Choosing N-representability conditions beyond P, Q and G: 6 electrons in 6 orbitals of the molecule BCB=N with its C–B3 bond stretched to 1.80 Å

The molecule CH₅B₂N (SMILES BCB=N, with its heavy atoms numbered from the left), with its C–B3 bond stretched from 1.55 to 1.80 Å. Bond lengths in Å: B1–C 1.56; B1–H5 1.17; C–H7 1.09. We keep 6 electrons in 6 localized RHF/cc-pVDZ orbitals, and freeze the other 22. Filled in the mean field: 1 = σ(C–H7), 2 = σ(B1–C), 3 = σ(B1–H5). Empty: 4 = σ*(C–H7), 5 = σ*(B1–C), 6 = σ*(B1–H5).

H = Σ h_pq E_pq + ½ Σ (pq|rs)(E_pq E_rs − δ_qr E_ps), where E_pq = a_p†a_q + b_p†b_q, and a and b annihilate up and down electrons. Our bounds are for this finite model, defined by these rounded integrals, with h_pq = h_qp, (pq|rs) = (qp|rs) = (rs|pq) and all others zero. Repulsion integrals under 10 were replaced by their mean field. All energies are in millihartree.
h11 = −2551, h22 = −2798, h33 = −2274, h44 = −1707, h55 = −1856, h66 = −1513, h12 = −151, h13 = 47, h14 = −231, h15 = 74, h16 = −1, h23 = −87, h24 = −52, h25 = 101, h26 = −25, h34 = 6, h35 = −96, h36 = −138, h45 = 29, h46 = 42, h56 = −70
(11|11) = 682, (11|22) = 411, (11|33) = 198, (11|44) = 630, (11|55) = 389, (11|66) = 218, (22|22) = 667, (22|33) = 331, (22|44) = 422, (22|55) = 578, (22|66) = 362, (33|33) = 642, (33|44) = 201, (33|55) = 358, (33|66) = 589, (44|44) = 634, (44|55) = 401, (44|66) = 219, (55|55) = 551, (55|66) = 385, (66|66) = 588
(12|12) = 19, (14|14) = 152, (15|15) = 16, (24|24) = 21, (25|25) = 126, (26|26) = 15, (35|35) = 19, (36|36) = 134, (45|45) = 19, (56|56) = 23
(11|12) = 25, (11|16) = 30, (11|24) = 26, (11|25) = −95, (11|26) = −13, (11|34) = −13, (11|35) = 17, (11|36) = 28, (22|12) = 17, (22|13) = −11, (22|14) = 96, (22|15) = −23, (22|25) = −47, (22|35) = 31, (22|36) = 66, (22|56) = 10, (33|14) = 28, (33|15) = −14, (33|16) = −15, (33|23) = 11, (33|25) = 66, (33|26) = 25, (33|34) = 19, (33|36) = −51, (33|56) = 18, (44|12) = 17, (44|16) = 27, (44|24) = 18, (44|25) = −105, (44|26) = −11, (44|34) = −12, (44|35) = 18, (44|36) = 28, (55|12) = 11, (55|14) = 92, (55|15) = −17, (55|25) = −28, (55|35) = 21, (55|36) = 69, (66|14) = 29, (66|15) = −15, (66|16) = −14, (66|25) = 72, (66|26) = 17, (66|34) = 16, (66|36) = −43, (66|56) = 10
(12|15) = −14, (12|24) = 17, (12|45) = −15, (14|25) = −42, (14|46) = 11, (15|24) = −13, (15|45) = 15, (16|25) = −11, (23|35) = 10, (23|56) = 10, (24|45) = −18, (25|36) = 21, (26|56) = 16, (35|56) = 16, (36|56) = −10

How cheaply can we bound the energy E of the lowest singlet to within 0.07? The variational 2-RDM (two-electron reduced density matrix) lower bound, or bootstrap, is a semidefinite program. Its unknowns are the one- and two-body moments (expectation values), and it minimizes ⟨H⟩ under conditions that the true state meets. The moments that it finds, the minimizer, need not be those of any state. They can be taken real, and averaged over spin rotations. We start with the sum rules ⟨N⟩ = 6, ⟨E_pq N⟩ = 6⟨E_pq⟩ and ⟨S²⟩ = 0, and with ⟨O†O⟩ ≥ 0 for every O that removes two electrons (the P condition), adds two (Q) or moves one (G). At each step we try further conditions, going on to larger ones, up to a limit, if none gains much. We shortlist them by their results, and from that list keep the cheapest that meets the target, or else the cheapest that gains at least half as much as the best.

For orbital 1, say, α1 = a1†a1, β1 = b1†b1, α1′ = 1 − α1, n1 = E11, m1 = 2 − n1, S1 is its spin, and z1, s1 and d1 project on zero, single and double occupation. A configuration lists the number of electrons in each orbital. The upper bound comes from a trial state, here the lowest singlet eigenvector, at −9570.376. Its main configurations, with their weights rounded down, are 222000 97.8%, 022200 0.76%, 220002 0.64%, 202020 0.48%, 112110 0.12%, 211011 0.03%. Numbers are computed in floating point unless they are called proved. Proved bounds are rounded outwards. Unproved energies and gains can be off by 1 in their last digit, as we round them so that they add up. Working uses the printed numbers, an expectation value given without working uses the unrounded moments, and a 0 may be a small number rounded.

Step 1. P, Q and G give −9572.254, which leaves a gap of 1.878. We show a few of the moments, rounded, in units of 10⁻⁴. We mostly pick ones that differ a lot from the trial state's, or that a test below depends on.
moment | meaning | trial state | minimizer
d4 | σ*(C–H7) doubly occupied | 79 | 86
m3n4 | holes in σ(B1–H5) times electrons in σ*(C–H7) | 3 | 190
n4n6 | electrons in σ*(C–H7) times electrons in σ*(B1–H5) | 3 | 188
S2·S4 | spin correlation of σ(B1–C) and σ*(C–H7) | 3 | 7
E41² | a pair from σ(C–H7) to σ*(C–H7) | −1757 | −1808
E52² | a pair from σ(B1–C) to σ*(B1–C) | −1403 | −1457
E12E54 | electrons from σ(B1–C) to σ(C–H7) and from σ*(C–H7) to σ*(B1–C) | 97 | 121
Against the trial state, the minimizer changes the terms of H that move no electrons by +2.12. Among the others, it saves most on moving a pair from σ(C–H7) to σ*(C–H7) (−0.76), then a pair from σ(B1–C) to σ*(B1–C) (−0.68), then two electrons from σ(C–H7) and σ(B1–C) to σ*(B1–C) and σ*(B1–H5) (−0.65).
With K = n4 + n5 + n6 electrons excited, ⟨K(K − 1)⟩/⟨K⟩ would be 1 for double excitations alone. It is 1.03 in the trial state and 2.24 in the minimizer, whose excitations come in larger bunches.

Erdahl's T1 condition is ⟨O†O + OO†⟩ ≥ 0 for any sum O of products of three annihilators. The three-body terms cancel. T2 is like T1, but for products of a creator followed by two annihilators. The negative eigenvalues of the whole T1 matrix, over spin orbitals, add up to −507 in those units, with most weight on products of the orbitals 124 (9%), 344 (9%), 356 (8%) and 116 (8%). Those of T2 add up to −2990, led by 4†16 (6%), 1†34 (6%), 4†14 (4%) and 6†36 (3%).

To find the numbered tests, we scan thousands of simple inequalities at the minimizer, and pick a few that it breaks, favouring short ones with a large estimated gain. For contrast, we sometimes add one that it meets.

(1) An orbital that is empty or doubly occupied acts as a spin ½ (Anderson's pseudospin), which adding a pair flips. W = ¼[(n1 − 1)(n3 − 1) − (E13² + E31²)] is a product of the pseudospins of σ(C–H7) and σ(B1–H5). It is ¼ or −¾ if neither is singly occupied, and otherwise 0. So W ≤ ¼(1 − s1).
⟨¼(1 − s1) − W⟩ = ⟨¼ m3 + ½ z1 − ¼ m1m3 + ½ E31²⟩ = ¼(143) + ½(84) − ¼(186) + ½(−12) = 25.25, so it holds. The trial state gives 73.

(2) The spin of σ(B1–C) can couple to σ*(C–H7) only while that holds one electron, and S2·S4 is −¾ in a singlet and ¼ in a triplet. So S2·S4 ≤ ¼ s4.
⟨¼ s4 − S2·S4⟩ = ¼(8) − 7 = −5, which is impossible. The trial state gives 0.1.

(3) This tests the amplitude for moving two electrons from σ(B1–C) and σ*(C–H7) to σ(C–H7) and σ*(B1–C) with the T2 operators u = b4†a1a4, v = b4†a2a5 and w = b5†a2a4, writing (u,v) for ⟨u†v + vu†⟩.
(u,u) = ⟨α1α4β4′ + α1′α4′β4⟩ = ⟨½ n4 − d4 + ⅔ S1·S4⟩ = ½(179) − 86 + ⅔(−5) ≈ 0.2
(v,v) = ⟨α2β4′α5 + α2′β4α5′⟩ = ⟨½ n5 + ¼ m2n4 − ¼ m2n5 − ¼ n4n5 + ⅓ S2·S4 + ⅓ S2·S5 + ⅓ S4·S5⟩ = ½(132) + ¼(66) − ¼(247) − ¼(65) + ⅓(7) + ⅓(−12) + ⅓(−7) = 0.5
(w,w) = ⟨α2α4β5′ + α2′α4′β5⟩ = ⟨½ n4 − ¼ m2n4 + ¼ m2n5 − ¼ n4n5 + ⅓ S2·S4 + ⅓ S2·S5 + ⅓ S4·S5⟩ = ½(179) − ¼(66) + ¼(247) − ¼(65) + ⅓(7) + ⅓(−12) + ⅓(−7) = 114.5
(u,v) = ⟨a2†a5†a4a1⟩ = ⟨⅙ E21E54 − ⅙ E51E24⟩ = ⅙(11) − ⅙(9) ≈ 0.3
(u,w) = ⟨−a1†b5†b4a2⟩ = ⟨−⅓ E12E54 − ⅙ E52E14⟩ = −⅓(121) − ⅙(−99) ≈ −23.8
(v,w) = ⟨−a5†b5†b4a4⟩ = ⟨−½ E54²⟩ = −½(27) = −13.5
For O = 4u + 2v + w, (O,O) = 16(0.2) + 4(0.5) + 114.5 + 16(0.3) + 8(−23.8) + 4(−13.5) ≈ −120, which is impossible. The trial state gives 18.8.

T2′ extends T2 by letting each of its two squares add its own single annihilators, on any of the same orbitals, to O. Three sets in braces give the orbitals for each of O's three factors. Doublet or quartet limits O to that spin. We can ask that a few orbitals have a positive reduced density matrix, with only the electron numbers and spins that the other orbitals can complete. Its higher moments are new unknowns, shared with any other condition on those orbitals.
A condition's cost is its number of Lagrange multipliers: one for an equation or inequality, and r(r + 1)/2 for each spin block with r rows, which makes 2034 for P, Q and G. Its least eigenvalue is that of its matrix at the current minimizer, in the moments' units, with a row for each distinct product of operators. Its gain is the rise in the bound when we add it and solve again. A density matrix has a row for each allowed state. Higher moments are chosen to make the least eigenvalue as large as possible, even where kept conditions share them.
To search for good orbitals for a type of condition, we estimate the gains of many choices, solve with up to three of the most promising, and list the best. Other candidates may just take the orbitals of a numbered test. In all we solve with 19 conditions, and list 10.
condition | cost | least eigenvalue | gain
(2) alone | 1 | – | 0.046
(3) with any coefficients | 6 | −5.7 | 0.312
density matrix of {2,4} | 15 | −2.6 | 0.046
(1) for every choice of orbitals | 30 | – | 0.000
density matrix of {2,3,6} | 105 | −0.94 | 0.428
T1 on {1,2}{4,5}{1,2,4,5} | 146 | −9.9 | 0.713
quartet T2 on {2,4,5}†{1,4,5}{2,4,5} | 171 | −8.5 | 0.734
T2 on {4,5}†{1,2}{4,5} | 172 | −14 | 0.563
T2 on {4,5}†{4,5}{1,2,4} | 308 | −14 | 0.566
T2′ on {1,2}†{1,2}{4,5} | 336 | −15 | 0.504
We keep the density matrix of {2,3,6}, and the gap falls to 1.450.

Step 2. The unit is now 10⁻⁵.
moment | meaning | trial state | minimizer
d4 | σ*(C–H7) doubly occupied | 793 | 850
z2 | σ(B1–C) empty | 507 | 564
m1m3 | holes in σ(C–H7) times holes in σ(B1–H5) | 25 | 1506
m3n4 | holes in σ(B1–H5) times electrons in σ*(C–H7) | 27 | 1499
E41² | a pair from σ(C–H7) to σ*(C–H7) | −17574 | −18066
⟨K(K − 1)⟩/⟨K⟩ is 1.95, against 1.03 in the trial state.

The negative eigenvalues of T1 add up to −3324, led by 145 (9%), 124 (8%), 146 (7%) and 245 (6%). Those of T2 add up to −18164, led by 4†14 (5%), 1†14 (4%), 6†36 (4%) and 4†16 (3%).

(4) X = n4 − m1, the electrons in σ(C–H7) and σ*(C–H7) less 2, takes integer values, so X² ≥ X.
⟨X⟩ = ⟨n4 − m1⟩ = 1786 − 1771 = 15
⟨X²⟩ = ⟨m1 + n4 + 2 z1 + 2 d4 − 2 m1n4⟩ = 1771 + 1786 + 2(844) + 2(850) − 2(3455) = 35
⟨½X(X − 1)⟩ = ½(35) − ½(15) = 10, so it holds. The trial state gives 33.

(5) This tests the amplitude for moving two electrons from σ(B1–C) and σ*(C–H7) to σ(C–H7) and σ*(B1–C) with the T2 operators u = b2†a2a5, v = b2†a1a4 and w = b1†a2a4.
(u,u) = ⟨α2β2′α5 + α2′β2α5′⟩ = ⟨½ m2 − z2 + ⅔ S2·S5⟩ = 4
(v,v) = ⟨α1β2′α4 + α1′β2α4′⟩ = ⟨½ m1 − ¼ m1m2 − ¼ m1n4 + ¼ m2n4 + ⅓ S1·S2 + ⅓ S1·S4 + ⅓ S2·S4⟩ = 6
(w,w) = ⟨β1′α2α4 + β1α2′α4′⟩ = ⟨½ m2 − ¼ m1m2 + ¼ m1n4 − ¼ m2n4 + ⅓ S1·S2 + ⅓ S1·S4 + ⅓ S2·S4⟩ = 1185
(u,v) = ⟨a2†a5†a4a1⟩ = ⟨⅙ E21E54 − ⅙ E51E24⟩ = 4
(u,w) = ⟨−a5†b1†b2a4⟩ = ⟨−⅓ E12E54 − ⅙ E52E14⟩ = −216
(v,w) = ⟨−a2†b2†b1a1⟩ = ⟨−½ E21²⟩ = −174
For O = 5u + 3v + w, (O,O) = 25(4) + 9(6) + 1185 + 30(4) + 10(−216) + 6(−174) = −1745, which is impossible. The trial state gives 256.

(6) W = S1·S4 − S2·S4 vanishes unless σ*(C–H7) has an unpaired electron. If only orbital 1 has one too, W ≥ −¾, and if only 2 has, W ≥ −¼. If both have, W is 0 in the quartet and ±½√3 in the doublets. So, rounding down, W ≥ −⅞ s4.
⟨⅞ s4 + S1·S4 − S2·S4⟩ = ⅞(86) + (−54) − 80 ≈ −59, which is impossible. The trial state gives 17.7. Mixing in 59/76.7 ≈ 77% of the trial state would repair it, so alone it can close at most that much of the gap.

Braces limit O to some orbitals.
We solve with 20 conditions, and list 10.
condition | cost | least eigenvalue | gain
(5) alone | 1 | – | 0.439
(6) alone | 1 | – | 0.029
(5) with any coefficients | 6 | −54 | 0.519
(4) for every choice of orbitals | 15 | – | 0.000
density matrix of {1,2,4} | 105 | −7.9 | 0.461
quartet T2 on {1,2,6}†{1,2}{2,4,5} | 120 | −70 | 0.640
quartet T2 on {2,4,5}†{1,4,5}{2,4,5} | 171 | −89 | 0.658
T1 on {1,2,4,5} | 220 | −88 | 0.713
T2′ on {1,2}†{1,2}{4,5} | 336 | −162 | 0.645
T2 on {1,2,6}†{1,2}{4,5} | 378 | −141 | 0.657
The last addition has raised the gain of T2′ on {1,2}†{1,2}{4,5} from 0.504 to 0.645. We keep (5) alone, and the gap falls to 1.011.

Step 3. The unit is now 10⁻⁴.
moment | meaning | trial state | minimizer
m1m2 | holes in σ(C–H7) times holes in σ(B1–C) | 16 | 37
m1m3 | holes in σ(C–H7) times holes in σ(B1–H5) | 2 | 160
m1n4 | holes in σ(C–H7) times electrons in σ*(C–H7) | 326 | 337
m3n4 | holes in σ(B1–H5) times electrons in σ*(C–H7) | 3 | 160
E61E52 | electrons from σ(C–H7) to σ*(B1–H5) and from σ(B1–C) to σ*(B1–C) | 173 | 423
⟨K(K − 1)⟩/⟨K⟩ is 1.86, against 1.03 in the trial state.

The negative eigenvalues of T2 add up to −1690, led by 1†34 (5%), 4†14 (4%), 1†14 (4%) and 6†36 (4%).

(7) This tests the amplitude for moving a pair from σ(C–H7) to σ(B1–C) with the T2 operators u = b2†a1a4 and v = b1†a2a4.
(u,u) = ⟨α1β2′α4 + α1′β2α4′⟩ = ⟨½ m1 − ¼ m1m2 − ¼ m1n4 + ¼ m2n4 + ⅓ S1·S2 + ⅓ S1·S4 + ⅓ S2·S4⟩ = ½(175) − ¼(37) − ¼(337) + ¼(35) + ⅓(−8) + ⅓(−6) + ⅓(1) ≈ −1.6, which is already impossible
(v,v) = ⟨β1′α2α4 + β1α2′α4′⟩ = ⟨½ m2 − ¼ m1m2 + ¼ m1n4 − ¼ m2n4 + ⅓ S1·S2 + ⅓ S1·S4 + ⅓ S2·S4⟩ = ½(131) − ¼(37) + ¼(337) − ¼(35) + ⅓(−8) + ⅓(−6) + ⅓(1) ≈ 127
(u,v) = ⟨−a2†b2†b1a1⟩ = ⟨−½ E21²⟩ = −½(35) = −17.5
For O = 8u + v, (O,O) = 64(−1.6) + 127 + 16(−17.5) ≈ −255, which is impossible. The trial state gives 28.3.

(8) An odd number of electrons in σ(C–H7), σ(B1–C) and σ*(C–H7) leaves a net spin. With Y = m1 − m2 − n4 + 1 and T = S1 + S2 + S4, Y + 2Tz is odd, so its square is at least 1, and averaging over rotations gives 3Y² + 4T² ≥ 3.
⟨Y²⟩ = ⟨1 + 3 m1 − m2 − n4 + 2 z1 + 2 z2 + 2 d4 − 2 m1m2 − 2 m1n4 + 2 m2n4⟩ = 10000 + 3(175) − 131 − 179 + 2(82) + 2(52) + 2(82) − 2(37) − 2(337) + 2(35) = 9969
⟨T²⟩ = ⟨¾ s1 + ¾ s2 + ¾ s4 + 2 S1·S2 + 2 S1·S4 + 2 S2·S4⟩ = ¾(11) + ¾(27) + ¾(15) + 2(−8) + 2(−6) + 2(1) = 13.75
⟨3Y² + 4T² − 3⟩ = 3(9969) + 4(13.75) − 30000 = −38, which is impossible. The trial state gives 35. So alone it can close at most 38/73 ≈ 52% of the gap.

We solve with 16 conditions, and list 8.
condition | cost | least eigenvalue | gain
(8) alone | 1 | – | 0.009
(8) for every choice of orbitals | 60 | – | 0.010
density matrix of {1,2,4} | 105 | −0.33 | 0.171
(7) for every choice of orbitals | 120 | – | 0.057
T2′ on {1,2}†{1}{4,5} | 146 | −4.9 | 0.073
quartet T2 on {1,4,5,6}†{1,4,5}{2,4,5} | 300 | −8.5 | 0.331
T2 on {1,2,4,6}†{4}{1,2,5} | 378 | −7.4 | 0.169
T2 on {1,2,4} | 423 | −4.9 | 0.091
We keep the density matrix of {1,2,4}, and the gap falls to 0.840.

Step 4.
moment | meaning | trial state | minimizer
d4 | σ*(C–H7) doubly occupied | 79 | 83
m1m3 | holes in σ(C–H7) times holes in σ(B1–H5) | 2 | 171
m1n5 | holes in σ(C–H7) times electrons in σ*(B1–C) | 18 | 41
m3n4 | holes in σ(B1–H5) times electrons in σ*(C–H7) | 3 | 166
E51E62 | electrons from σ(C–H7) to σ*(B1–C) and from σ(B1–C) to σ*(B1–H5) | −92 | −324
Against the trial state, the minimizer changes the terms of H that move no electrons by +1.73. Among the others, it saves most on moving two electrons from σ(C–H7) and σ(B1–C) to σ*(B1–C) and σ*(B1–H5) (−0.51), then two electrons from σ(C–H7) and σ(B1–C) to σ*(C–H7) and σ*(B1–C) (−0.33), then a pair from σ(C–H7) to σ*(C–H7) (−0.28).
⟨K(K − 1)⟩/⟨K⟩ is 1.89, against 1.03 in the trial state.

The negative eigenvalues of T1 add up to −357, led by 125 (9%), 346 (8%), 344 (7%) and 146 (7%). Those of T2 add up to −1882, led by 1†34 (6%), 4†14 (4%), 4†16 (4%) and 6†36 (4%).

(9) An odd number of electrons in σ(C–H7), σ(B1–C) and σ*(B1–C) leaves a net spin. With Y = m1 + m2 − n5 − 1 and T = S1 + S2 + S5, Y + 2Tz is odd, so 3Y² + 4T² ≥ 3.
⟨Y²⟩ = ⟨1 − m1 − m2 + 3 n5 + 2 z1 + 2 z2 + 2 d5 + 2 m1m2 − 2 m1n5 − 2 m2n5⟩ = 10000 − 176 − 128 + 3(126) + 2(82) + 2(53) + 2(54) + 2(31) − 2(41) − 2(228) = 9976
⟨T²⟩ = ⟨¾ s1 + ¾ s2 + ¾ s5 + 2 S1·S2 + 2 S1·S5 + 2 S2·S5⟩ = ¾(13) + ¾(23) + ¾(18) + 2(−5) + 2(2) + 2(−13) = 8.5
⟨3Y² + 4T² − 3⟩ = 3(9976) + 4(8.5) − 30000 = −38, which is impossible. The trial state gives 19.5. So alone it can close at most 38/57.5 ≈ 66% of the gap.

(10) This tests the amplitude for moving two electrons from σ(B1–C) and σ*(C–H7) to σ(C–H7) and σ*(B1–C) with the T2 operators u = b4†a2a4, v = b5†a2a5 and w = b4†a1a5.
(u,u) = ⟨α2α4β4′ + α2′α4′β4⟩ = ⟨½ n4 − d4 + ⅔ S2·S4⟩ = ½(178) − 83 + ⅔(2) ≈ 7.3
(v,v) = ⟨α2α5β5′ + α2′α5′β5⟩ = ⟨½ n5 − d5 + ⅔ S2·S5⟩ = ½(126) − 54 + ⅔(−13) ≈ 0.3
(w,w) = ⟨α1β4′α5 + α1′β4α5′⟩ = ⟨½ n5 + ¼ m1n4 − ¼ m1n5 − ¼ n4n5 + ⅓ S1·S4 + ⅓ S1·S5 + ⅓ S4·S5⟩ = ½(126) + ¼(337) − ¼(41) − ¼(38) + ⅓(−6) + ⅓(2) + ⅓(−4) ≈ 125
(u,v) = ⟨−a4†b5†b4a5⟩ = ⟨⅔ S4·S5⟩ = ⅔(−4) ≈ −2.7
(u,w) = ⟨a1†a5†a4a2⟩ = ⟨⅙ E12E54 − ⅙ E52E14⟩ = ⅙(105) − ⅙(−101) ≈ 34
(v,w) = ⟨−a1†b5†b4a2⟩ = ⟨−⅓ E12E54 − ⅙ E52E14⟩ = −⅓(105) − ⅙(−101) ≈ −18.2
For O = 5u − 5v − 2w, (O,O) = 25(7.3) + 25(0.3) + 4(125) − 50(−2.7) − 20(34) + 20(−18.2) = −219, which is impossible. The trial state gives 27.7.

We solve with 16 conditions, and list 8.
condition | cost | least eigenvalue | gain
(9) alone | 1 | – | 0.002
(10) alone | 1 | – | 0.059
quartet T2 on {1,3,6}†{1,6}{4,6} | 45 | −7.1 | 0.046
density matrix of {1,3,6} | 105 | −2.9 | 0.144
T2′ on {1,6}†{1}{4,6} | 115 | −6.3 | 0.031
T1 on {2,5}{1,2,4}{1,2,4} | 130 | −5.6 | 0.111
T2 on {4,5}†{1,2}{4,5} | 172 | −5.8 | 0.089
quartet T2 on {1,4,5,6}†{1,4,5}{2,4,5} | 300 | −8.1 | 0.233
We keep the density matrix of {1,3,6}, and the gap falls to 0.696.

Step 5.
moment | meaning | trial state | minimizer
d4 | σ*(C–H7) doubly occupied | 79 | 83
m1m3 | holes in σ(C–H7) times holes in σ(B1–H5) | 2 | 18
m1n6 | holes in σ(C–H7) times electrons in σ*(B1–H5) | 3 | 19
S4·S5 | spin correlation of σ*(C–H7) and σ*(B1–C) | −6 | −4
E51E62 | electrons from σ(C–H7) to σ*(B1–C) and from σ(B1–C) to σ*(B1–H5) | −92 | −266
⟨K(K − 1)⟩/⟨K⟩ is 1.21, against 1.03 in the trial state.

The negative eigenvalues of T1 add up to −194, led by 145 (11%), 124 (10%), 356 (9%) and 236 (8%). Those of T2 add up to −758, led by 5†14 (5%), 4†45 (4%), 5†36 (3%) and 6†56 (3%).

(11) This tests the amplitude for moving two electrons from σ(B1–C) and σ*(C–H7) to σ(C–H7) and σ*(B1–C) with the T2 operators u = b4†a2a4, v = b5†a2a5, w = b4†a1a5 and x = b3†a2a5.
(u,u) = ⟨α2α4β4′ + α2′α4′β4⟩ = ⟨½ n4 − d4 + ⅔ S2·S4⟩ = 7
(v,v) = ⟨α2α5β5′ + α2′α5′β5⟩ = ⟨½ n5 − d5 + ⅔ S2·S5⟩ = 1
(w,w) = ⟨α1β4′α5 + α1′β4α5′⟩ = ⟨½ n5 + ¼ m1n4 − ¼ m1n5 − ¼ n4n5 + ⅓ S1·S4 + ⅓ S1·S5 + ⅓ S4·S5⟩ = 129
(x,x) = ⟨α2β3′α5 + α2′β3α5′⟩ = ⟨½ m2 − ¼ m2m3 − ¼ m2n5 + ¼ m3n5 + ⅓ S2·S3 + ⅓ S2·S5 + ⅓ S3·S5⟩ = 4
(u,v) = ⟨−a4†b5†b4a5⟩ = ⟨⅔ S4·S5⟩ = −2
(u,w) = ⟨a1†a5†a4a2⟩ = ⟨⅙ E12E54 − ⅙ E52E14⟩ = 34
(u,x) = ⟨−a5†b4†b3a4⟩ = ⟨−⅙ E53n4 − ⅓ E43E54⟩ = −1
(v,w) = ⟨−a1†b5†b4a2⟩ = ⟨−⅓ E12E54 − ⅙ E52E14⟩ = −18
(v,x) = ⟨b5†b3α2′ − b5†b3α5⟩ = ⟨−½ E53n5 + ⅓ E53m2 − ⅙ E52E23⟩ = 1
(w,x) = ⟨−a2†b4†b3a1⟩ = ⟨−⅓ E21E43 − ⅙ E41E23⟩ = 3
For O = 5u − 5v − 2w + x, (O,O) = 25(7) + 25(1) + 4(129) + 4 − 50(−2) − 20(34) + 10(−1) + 20(−18) − 10(1) − 4(3) = −252, which is impossible. The trial state gives 31.

We solve with 17 conditions, and list 8.
condition | cost | least eigenvalue | gain
(11) with any coefficients | 10 | −4.5 | 0.079
T1 on {3,5,6} | 37 | −2.2 | 0.010
quartet T2 on {4,5}†{1,4,5}{2,4,5} | 78 | −4.9 | 0.113
T2′ on {2,5}†{5}{1,4} | 146 | −4.3 | 0.024
quartet T2 on {1,4,5,6}†{1,4,5}{2,4,5} | 300 | −5.4 | 0.197
T2 on {3,4,5}†{1,2}{4,5} | 378 | −5.3 | 0.127
T2 on {1,4,6}†{1,4}{2,5} | 378 | −6.7 | 0.120
T1 on {2,5}{1,4,5,6}{1,4,5,6} | 451 | −5.9 | 0.245
We keep quartet T2 on {1,4,5,6}†{1,4,5}{2,4,5}, and the gap falls to 0.499.

Step 6.
moment | meaning | trial state | minimizer
z3 | σ(B1–H5) empty | 66 | 69
m1m3 | holes in σ(C–H7) times holes in σ(B1–H5) | 2 | 16
m3n5 | holes in σ(B1–H5) times electrons in σ*(B1–C) | 9 | 23
m3n6 | holes in σ(B1–H5) times electrons in σ*(B1–H5) | 267 | 275
E61E52 | electrons from σ(C–H7) to σ*(B1–H5) and from σ(B1–C) to σ*(B1–C) | 173 | 295

The negative eigenvalues of T1 add up to −134, led by 236 (10%), 124 (10%), 356 (10%) and 145 (8%). Those of T2 add up to −481, led by 5†36 (4%), 5†14 (4%), 6†56 (4%) and 2†36 (4%).

(12) This tests the amplitude for moving an electron from σ(B1–H5) to σ*(C–H7) with the T2 operators u = b3†a3a6, v = b4†a3a6, w = b5†a3a6 and x = b3†a1a3.
(u,u) = ⟨α3β3′α6 + α3′β3α6′⟩ = ⟨½ m3 − z3 + ⅔ S3·S6⟩ = 1
(v,v) = ⟨α3β4′α6 + α3′β4α6′⟩ = ⟨½ n6 + ¼ m3n4 − ¼ m3n6 − ¼ n4n6 + ⅓ S3·S4 + ⅓ S3·S6 + ⅓ S4·S6⟩ = 2
(w,w) = ⟨α3β5′α6 + α3′β5α6′⟩ = ⟨½ n6 + ¼ m3n5 − ¼ m3n6 − ¼ n5n6 + ⅓ S3·S5 + ⅓ S3·S6 + ⅓ S5·S6⟩ = 2
(x,x) = ⟨α1α3β3′ + α1′α3′β3⟩ = ⟨½ m3 − z3 + ⅔ S1·S3⟩ = 3
(u,v) = ⟨b4†b3α3′ − b4†b3α6⟩ = ⟨½ E43m3 − ⅓ E43n6 − ⅙ E63E46⟩ = 2
(u,w) = ⟨b5†b3α3′ − b5†b3α6⟩ = ⟨½ E53m3 − ⅓ E53n6 − ⅙ E63E56⟩ = −2
(u,x) = ⟨a6†a1α3′ − a6†a1β3′⟩ = ⟨−⅙ E61m3 + ⅓ E63E31⟩ = 0
(v,w) = ⟨b5†b4α3′ − b5†b4α6⟩ = ⟨⅓ E54m3 − ⅓ E54n6 − ⅙ E53E34 − ⅙ E64E56⟩ = 0
(v,x) = ⟨a6†b3†b4a1⟩ = ⟨⅙ E31E64 + ⅓ E61E34⟩ = −1
(w,x) = ⟨a6†b3†b5a1⟩ = ⟨⅙ E31E65 + ⅓ E61E35⟩ = 1
For O = 3u − 2v + 2w − x, (O,O) = 9(1) + 4(2) + 4(2) + 3 − 12(2) + 12(−2) − 6(0) − 8(0) + 4(−1) − 4(1) = −28, which is impossible. The trial state gives 14.8.

We solve with 27 conditions, and list 12.
condition | cost | least eigenvalue | gain
(12) with any coefficients | 10 | −1.6 | 0.010
T2 on {3,4,5}†{3}{1,6} | 99 | −1.7 | 0.011
density matrix of {1,4,6} | 105 | −0.15 | 0.037
T1 on {3}{1,3,5}{2,4,6} | 141 | −2.2 | 0.036
T1 on {3,4,5,6} | 220 | −2.6 | 0.030
density matrices of {1,4,6}, {2,3,5}, {2,4,6} and {3,5,6} | 420 | −0.17 | 0.088
T1 on {1,2,4,5,6} | 875 | −2.0 | 0.167
T2′ on {4,5,6}†{1,2}{4,5,6} | 1252 | −3.7 | 0.047
T1 on {1,5,6}{3,4,5}{1,2,3,5} | 1299 | −4.8 | 0.180
density matrices of {1,2,4,5} and {1,3,4,6} | 1720 | −0.16 | 0.285
T2 on {2,3,4,5,6}†{3}{1,2,3,4,5,6} | 1865 | −5.5 | 0.086
all of T1 | 2695 | −6.1 | 0.331
We keep T1 on {1,2,4,5,6}, and the gap falls to 0.332.

Step 7. The unit is now 10⁻⁵.
moment | meaning | trial state | minimizer
m1m3 | holes in σ(C–H7) times holes in σ(B1–H5) | 25 | 152
m3n4 | holes in σ(B1–H5) times electrons in σ*(C–H7) | 27 | 171
n4n6 | electrons in σ*(C–H7) times electrons in σ*(B1–H5) | 25 | 148
E43m3 | an electron from σ(B1–H5) to σ*(C–H7), times holes in σ(B1–H5) | 0 | 24
E41E52 | electrons from σ(C–H7) to σ*(C–H7) and from σ(B1–C) to σ*(B1–C) | 6114 | 6305
Against the trial state, the minimizer changes the terms of H that move no electrons by +0.80. Among the others, it saves most on moving two electrons from σ(C–H7) and σ(B1–C) to σ*(C–H7) and σ*(B1–C) (−0.17), then two electrons from σ(C–H7) and σ(B1–C) to σ*(B1–C) and σ*(B1–H5) (−0.14), then a pair from σ(B1–H5) to σ*(B1–H5) (−0.11).

The negative eigenvalues of T1 add up to −835, led by 356 (12%), 236 (10%), 346 (9%) and 124 (9%). Those of T2 add up to −2784, led by 2†36 (5%), 1†36 (5%), 5†36 (4%) and 4†36 (4%).

(13) This tests the amplitude for moving an electron from σ(B1–H5) to σ*(C–H7) with the T2 operators u = b3†a3a6, v = b4†a3a6, w = b3†a1a3 and x = b3†a1a4.
(u,u) = ⟨α3β3′α6 + α3′β3α6′⟩ = ⟨½ m3 − z3 + ⅔ S3·S6⟩ = 9
(v,v) = ⟨α3β4′α6 + α3′β4α6′⟩ = ⟨½ n6 + ¼ m3n4 − ¼ m3n6 − ¼ n4n6 + ⅓ S3·S4 + ⅓ S3·S6 + ⅓ S4·S6⟩ = 15
(w,w) = ⟨α1α3β3′ + α1′α3′β3⟩ = ⟨½ m3 − z3 + ⅔ S1·S3⟩ = 28
(x,x) = ⟨α1β3′α4 + α1′β3α4′⟩ = ⟨½ m1 − ¼ m1m3 − ¼ m1n4 + ¼ m3n4 + ⅓ S1·S3 + ⅓ S1·S4 + ⅓ S3·S4⟩ = 22
(u,v) = ⟨b4†b3α3′ − b4†b3α6⟩ = ⟨½ E43m3 − ⅓ E43n6 − ⅙ E63E46⟩ = 18
(u,w) = ⟨a6†a1α3′ − a6†a1β3′⟩ = ⟨−⅙ E61m3 + ⅓ E63E31⟩ = 2
(u,x) = ⟨a3†a6†a4a1⟩ = ⟨⅙ E31E64 − ⅙ E61E34⟩ = −7
(v,w) = ⟨a6†b3†b4a1⟩ = ⟨⅙ E31E64 + ⅓ E61E34⟩ = −11
(v,x) = 0
(w,x) = ⟨−a4†a3α1′ + a4†a3β3′⟩ = ⟨½ E43m3 − ⅙ E43m1 − ⅙ E41E13⟩ = 22
For O = 2u − 2v − w + x, (O,O) = 4(9) + 4(15) + 28 + 22 − 8(18) − 4(2) + 4(−7) + 4(−11) − 4(0) − 2(22) = −122, which is impossible. The trial state gives 96. So alone it can close at most 122/218 ≈ 56% of the gap.

We solve with 13 conditions, and list 8.
condition | cost | least eigenvalue | gain
(13) alone | 1 | – | 0.005
density matrix of {2,3,5,6} | 860 | −0.91 | 0.108
density matrix of {1,3,4,6} | 860 | −1.2 | 0.080
T1 on {2,3,4,5,6} | 875 | −30 | 0.062
all of T1 | 2695 | −46 | 0.164
T2 on {1,2,3,4,5,6}†{3,4}{1,3,4,6} | 3093 | −38 | 0.033
T2 on {1,2,3,5,6}†{2,3,5}{1,3,5,6} | 6085 | −35 | 0.083
T2′ on {2,3,4,5,6}†{3,4}{1,2,3,4,5,6} | 7363 | −55 | 0.083
We keep the density matrix of {2,3,5,6}, and the gap falls to 0.224.

Step 8.
moment | meaning | trial state | minimizer
m1m3 | holes in σ(C–H7) times holes in σ(B1–H5) | 25 | 141
m3n4 | holes in σ(B1–H5) times electrons in σ*(C–H7) | 27 | 151
n4n6 | electrons in σ*(C–H7) times electrons in σ*(B1–H5) | 25 | 126
E41² | a pair from σ(C–H7) to σ*(C–H7) | −17574 | −17641
E41E52 | electrons from σ(C–H7) to σ*(C–H7) and from σ(B1–C) to σ*(B1–C) | 6114 | 6251

The negative eigenvalues of T1 add up to −474, led by 124 (14%), 356 (12%), 145 (11%) and 236 (10%). Those of T2 add up to −1602, led by 4†14 (6%), 1†36 (6%), 4†36 (5%) and 5†14 (4%).

We solve with 8 conditions, and list 5.
condition | cost | least eigenvalue | gain
density matrix of {1,2,4,5} | 860 | −0.23 | 0.038
density matrices of {1,2,4,5} and {2,3,4,6} | 1720 | −0.59 | 0.069
T2 on {1,3,4,5,6}†{2,5}{1,4,6} | 2295 | −7.7 | 0.013
all of T1 | 2695 | −37 | 0.081
quartet T2 on {1,2,4,5,6}†{1,3,4,5,6}{2,3,4,5,6} | 2850 | −18 | 0.074
We keep the density matrices of {1,2,4,5} and {2,3,4,6}, and the gap falls to 0.155.

We stop here, at our limit of eight steps.

These eight additions cost 4071, and fall short of the target. Leaving out each addition in turn would lose 0.000, 0.000, 0.000, 0.003, 0.000, 0.057, 0.079 and 0.069. For comparison, P, Q and G would leave 0.240 with all of T1 at a cost of 2695, or 0.013 with all of T2′ at a cost of 30201.

For the conditions that we kept, the Lagrange multipliers write H as a constant plus terms with nonnegative expectation values (a sum-of-squares certificate, too long to print). Rounding them and the trial state, checking in exact arithmetic and rounding the result outwards proves −9570.531 ≤ E ≤ −9570.375.
Evaluating the certificate in the trial state shows where the remaining gap is, rounded so as to add up: 0.011 in P, 0.007 in Q, 0.070 in G, 0.008 in the density matrix of {1,3,6}, 0.017 in T1 on {1,2,4,5,6}, 0.011 in the density matrix of {2,3,5,6} and 0.031 in the density matrices of {1,2,4,5} and {2,3,4,6}. The other conditions have under 0.001 each.